Gap of an XYZ ferromagnet at its factorizing field on the rectangular lattice

Spins ½ sit on the rectangular lattice (each site has 2 horizontal bonds and 2 vertical bonds). H sums a term h over the bonds: P + (2/3)Q on horizontal bonds and (1/2)P + (1/3)Q on vertical bonds, where P projects on 2|↑↑⟩ − 3|↓↓⟩ and Q on the singlet. Bound the least nonzero level Δ in the limit of large tori.

All bounds are rounded outwards (lower ones down, upper ones up). The percentage width comes from the printed bounds.

In Pauli matrices, h = 5/12 − (31/78)XX′ + (5/78)YY′ + (1/12)ZZ′ − (5/52)(Z + Z′) on horizontal bonds and h = 5/24 − (31/156)XX′ + (5/156)YY′ + (1/24)ZZ′ − (5/104)(Z + Z′) on vertical bonds. The two uniform products of |↑⟩ ± (√6/3)|↓⟩ have zero energy, and overlap by 1/5 per site.

Upper bounds. Call one ground state's spin 0 and the orthogonal spin 1. Then h on horizontal bonds gives 01 the energy 31/39 and 11 the energy 1/13, with amplitude 5/39 for 01 ↔ 10 and −√6/13 for 01 ↔ 11; h on vertical bonds gives 01 the energy 31/78 and 11 the energy 1/26, with amplitude 5/78 for 01 ↔ 10 and −√6/26 for 01 ↔ 11. Waves of a few flips become orthogonal to both ground states on large tori. One flip spread evenly over all sites costs 2 × 12/13 + 2 × 6/13 = 36/13. The normalized uniform waves of one flip, two on horizontal bonds and two on vertical bonds have the matrix [[36/13,−2√6/13,−√6/13], [−2√6/13,127/39,0], [−√6/13,0,313/78]], whose lowest level gives Δ ≤ 2.55. The best one-flip Bloch wave found gives Δ ≤ 2.01. Allowing up to 5 moves away from one flip gains nothing in the first 3 digits.

Lower bounds come from H² ≥ γH. In H², products of disjoint bonds are ≥ 0, and adjacent ones obey {h,h′} ≥ −c(h + h′), with c set by the worse parity sector of three spins:
horizontal then horizontal, on ↓↑↑, ↑↓↑, ↑↑↓, ↓↓↓: h + h′ = [[25,−13,0,−18], [−13,26,−13,0], [0,−13,25,−18], [−18,0,−18,54]]/39, {h,h′} = [[312,−325,493,−720], [−325,338,−325,468], [493,−325,312,−720], [−720,468,−720,1458]]/1521, c = 181/975
horizontal then vertical, on ↓↑↑, ↑↓↑, ↑↑↓, ↓↓↓: h + h′ = [[38,−26,0,−18], [−26,39,−13,0], [0,−13,37,−36], [−18,0,−36,81]]/78, {h,h′} = [[312,−325,493,−720], [−325,338,−325,468], [493,−325,312,−720], [−720,468,−720,1458]]/3042, c = 0.1319 ≤ 0.132
vertical then vertical, on ↓↑↑, ↑↓↑, ↑↑↓, ↓↓↓: h + h′ = [[25,−13,0,−18], [−13,26,−13,0], [0,−13,25,−18], [−18,0,−18,54]]/78, {h,h′} = [[312,−325,493,−720], [−325,338,−325,468], [493,−325,312,−720], [−720,468,−720,1458]]/6084, c = 0.09282 ≤ 0.093
Also (2/3)h ≤ h² ≤ h on horizontal bonds and (1/3)h ≤ h² ≤ (1/2)h on vertical bonds. So the weakest bonds, the vertical ones, are left with γ = 1/3 − 4 × 0.132 − 2 × 0.093 ≈ −0.38, which proves nothing.

Knabe's argument squares the star of bonds at each site, which counts each adjacent pair once and each h² twice. The star of 4 has gap ≥ 0.385. Then the weakest bonds, the horizontal ones, are left with γ = 0.385 + 0.385 − 1 ≈ −0.23, which proves nothing.
The squares of bonds have gap ≥ 0.713 (a root of 3042x² − 6591x + 3155). Square each instead, correct the count of h², and pay c for the adjacent pairs left over. Then the weakest bonds, the horizontal ones, are left with γ = 2 × 0.713 − 1 − 2 × 181/975, and Δ ≥ 0.0547.

A semidefinite program instead splits H² − γH, sharing out its nearby products and each P and Q among clusters so that every cluster's operator is ≥ 0:
clusters added | shapes so far | unknown weights | Δ ≥ | seconds
three connected sites | 3 | 8 | fails (≈ −0.20) | 0.01
a site with its neighbours and all their mutual bonds | 4 | 15 | 0.342 | 0.04
loops of 4 sites | 5 | 22 | 0.954 | 0.05
all connected sets of 4 | 13 | 76 | 0.954 | 0.1
all connected sets of 5 | 33 | 324 | 1.03 | 0.6
two loops with a common bond, up to 7 sites | 35 | 352 | 1.65 | 0.7
Without the products of disjoint bonds, the last row would give 0.345.

So 1.65 ≤ Δ ≤ 2.01, a width of 18% of the upper bound.